Densest packings on the compressed body-centred tetragonal lattice that avoid given separations

The infinite compressed body-centred tetragonal lattice consists of the integer points (x, y, z) with all three coordinates even or all odd, with metric R² = 2x² + 2y² + z². Each site has an occupation n = 0 or 1. Pairs fall into symmetry classes, and no two particles may form a pair of an excluded class.

class | R² | example | pairs per site
3 | 8 | (0,0,0) to (2,0,0) | 2
4 | 12 | (0,0,0) to (2,0,2) | 4
5 | 13 | (0,0,0) to (1,1,3) | 4
7 | 20 | (0,0,0) to (2,2,2) | 4
8 | 21 | (0,0,0) to (3,1,1) | 8

Bound the greatest density θ of this hard-core gas, over all configurations, when the excluded classes are {3, 4, 5}, {3, 4, 5, 7} or {3, 4, 5, 7, 8}.

An inequality that holds in every state of a small cluster can be averaged over all the cluster's symmetry images. That makes it a linear constraint on θ = ⟨n⟩ in any configuration, periodic or not. Below, a, b, c, … are the values on a cluster's sites, in order, and brackets give the classes of their pairs.

Excluding {3, 4, 5}.
On the pair a (0,0,0), b (2,0,0) [excluded], ⟨(1−a)(1−b)⟩ = 1 − 2θ ≥ 0. Hence θ ≤ 1/2.
On the triangle a (0,0,0), b (2,0,0), c (1,1,3) [all pairs excluded], only one particle fits, so 1 − 3θ ≥ 0. Hence θ ≤ 1/3.
On the tetrahedron a (0,0,0), b (2,0,0), c (1,−1,3), d (1,1,3) [all pairs excluded], only one particle fits, so 1 − 4θ ≥ 0. Hence θ ≤ 1/4.
With particles only at (0,0,0), with periods (0,0,2), (2,2,0), (2,−2,0) (4-site cell, space group P4/mmm), θ = 1/4 is attained.

Excluding {3, 4, 5, 7}.
On a (0,0,−2), b (0,2,−2), c (−1,1,−1), d (1,1,−1), e (−2,0,0), f (2,0,0), g (−2,2,0), k (2,2,0), l (−1,1,1), m (1,1,1), o (0,0,2), p (0,2,2), add these lines, whose means follow the arrows:
  −(c + d + l + m) − 2(a + b + e + f + g + k + o + p) → −20θ
  ce + cg + df + dk + el + fm + gl + km − (ac + ad + bc + bd + lo + lp + mo + mp) → 0, in a further class 2, with R² = 5
Over 79 allowed states the least sum is −4, so 1 − 5θ ≥ 0. Hence θ ≤ 1/5.
With particles only where 2x + y ≡ 0 mod 5 (5-site cell, space group I4/m), θ = 1/5 is attained.

Excluding {3, 4, 5, 7, 8}.
On a cluster of 22 sites, optimized weights (not listed), checked on all 359 allowed states, give 4 − 27θ ≥ 0. Hence θ ≤ 4/27.
With particles only at (0,0,0), (0,6,0), with periods (2,−2,0), (1,1,5), (2,2,−4) (14-site cell, space group P2₁/m), θ = 1/7, which is 1/189 short.

excluded classes | sites in the largest cluster that the bound uses | upper bound | packing's density | gap relative to that density
{3, 4, 5} | 4 | 1/4 | 1/4 | 0
{3, 4, 5, 7} | 12 | 1/5 | 1/5 | 0
{3, 4, 5, 7, 8} | 22 | 4/27 | 1/7 | 3.7%